Quantum bond vibrations in a C₁₄H₁₂⁻ skeleton with one six-membered ring and one seven-membered ring

In a Su–Schrieffer–Heeger model without Coulomb terms, 15 π electrons in all, each of spin ½, move on 14 carbon atoms, bonded along 1–2–3–4–5–6–7–8–3, 4–14, 6–13–12–11–10–9–7. The one-electron matrix h has −t on each of the 15 bonds, and each t is the coordinate of its own untruncated oscillator, with the potential (t − 1)²/κ and the quantum ω. In units of an unstrained bond's hopping, κ = 0.4 and ω = 0.2. Enclose the ground energy E, counted from the free oscillators' zero-point energy.

Bounds are rounded outwards (lower ones down, upper ones up), and both terms of a bond's energy are rounded so as to lower it. The tables' gaps come from the printed numbers.

At t = 1, det(x + h) = x¹⁴ − 15x¹² + 85x¹⁰ − 231x⁸ − 2x⁷ + 313x⁶ + 12x⁵ − 197x⁴ − 18x³ + 45x² + 6x − 1. The occupied Hückel levels are −2.372, −1.896, −1.478, −1.389, −1.125, −0.669, −0.099, 0.263, the last singly, which before rounding give −17.794. A Lewis structure that doubles 1–2, 3–8, 4–14, 5–6, 7–9, 10–11, at t = 1.4, gives E ≤ −6·2.4 = −14.4.

At any geometry the electrons' energy is at least −tr|X| + μ, with X = h − μ, and tr|X| ≤ tr(A + XA⁻¹X)/2 for every matrix A > 0. That is quadratic in the t's, so H lies above a set of softened harmonic oscillators. For μ = 0 and a diagonal A, each atom adds −A/2. A bond gains −ct², with c the mean of 1/A on its two atoms, and its ground energy is −c/(1 − κc) + (ω/2)(√(1 − κc) − 1).
A = 1.9, as in McClelland's bound, gives E ≥ −14·0.95 − 15(0.6667 + 0.0112) = −23.4685. Better, take A = 1.3 on the two atoms with one bond, 1.8 on the eight atoms with two bonds and 2.2 on the four atoms with three bonds:
one bond of type 1–2: c = 155/234, 1 − κc = 86/117, energy −0.9012 − 0.0143
one bond of type 1–3: c = 175/286, 1 − κc = 108/143, energy −0.8102 − 0.0131
four bonds of type 2–2: c = 5/9, 1 − κc = 7/9, energy −0.7143 − 0.0119
seven bonds of type 2–3: c = 50/99, 1 − κc = 79/99, energy −0.633 − 0.0107
two bonds of type 3–3: c = 5/11, 1 − κc = 9/11, energy −0.5556 − 0.0096
So E ≥ −(2·1.3 + 8·1.8 + 4·2.2)/2 − 1·0.9155 − 1·0.8233 − 4·0.7262 − 7·0.6437 − 2·0.5652 = −23.1799.

From above, relaxing the bonds to t = 1 + κp, with p the bond order, moves the levels to −2.90, −2.33, −1.85, −1.72, −1.43, −0.89, −0.14, 0.33, at an elastic cost of 2.210. From the unrounded levels, that determinant gives E ≤ −19.992, and mixing in states with one phonon and one electron–hole pair gives E ≤ −20.061 (30 ms). The tables give upper minus lower bound relative to the upper bound's gain over Hückel, here 2.267. The choice A = |X|, with μ at the Fermi level, makes the inequality exact at one geometry, but here μ lies on the half-filled level, so |X| is singular. The first two rows are worked above, and the last bound is a separate certificate with a full matrix A.
A | E ≥ | gap
a number | −23.4685 | 150%
by number of bonds | −23.1799 | 138%
optimized (30 ms) | −20.454 | 17%

The optimized A leaves frequencies of 0.61, 0.65, 0.69, 0.70, 0.71, 0.72, 0.76, 0.80, 0.82, 0.83, 0.86, 0.87, 0.88, 0.89, 0.90 times ω. Against the determinant it loses 0.462, 28% of that in the potential's minimum and 72% in zero-point energy, while the phonon admixture gains 0.069. Uncertified:
bonds | relaxed t | mean t in the lower bound
1–2 | 1.35 | 1.35
2–3 | 1.18 | 1.17
3–4, 6–7 | 1.17 | 1.17
3–8 | 1.25 | 1.25
4–5 | 1.19 | 1.19
4–14 | 1.30 | 1.29
5–6, 9–10 | 1.28 | 1.27
6–13 | 1.18 | 1.19
7–8, 10–11, 11–12 | 1.24 | 1.24
7–9 | 1.20 | 1.20
12–13 | 1.28 | 1.28

one change | range of relaxed t | E ≥, optimized A | E ≤ | gap
ω = 0.03 | as above | −20.128 | −20.003 | 5.7%
ω = 0.3 | as above | −20.614 | −20.090 | 23%
ω = 0.5 | as above | −20.907 | −20.139 | 33%
ω = 1 | as above | −21.563 | −20.235 | 54%
κ = 0.1 | 1.04 to 1.09 | −18.512 | −18.361 | 27%
κ = 0.2 | 1.09 to 1.17 | −19.169 | −18.928 | 21%
κ = 0.3 | 1.13 to 1.26 | −19.814 | −19.495 | 19%
κ = 1.2 | 1.44 to 2.09 | −25.506 | −24.608 | 13%
κ = 1.5 | 1.49 to 2.38 | −27.410 | −26.329 | 13%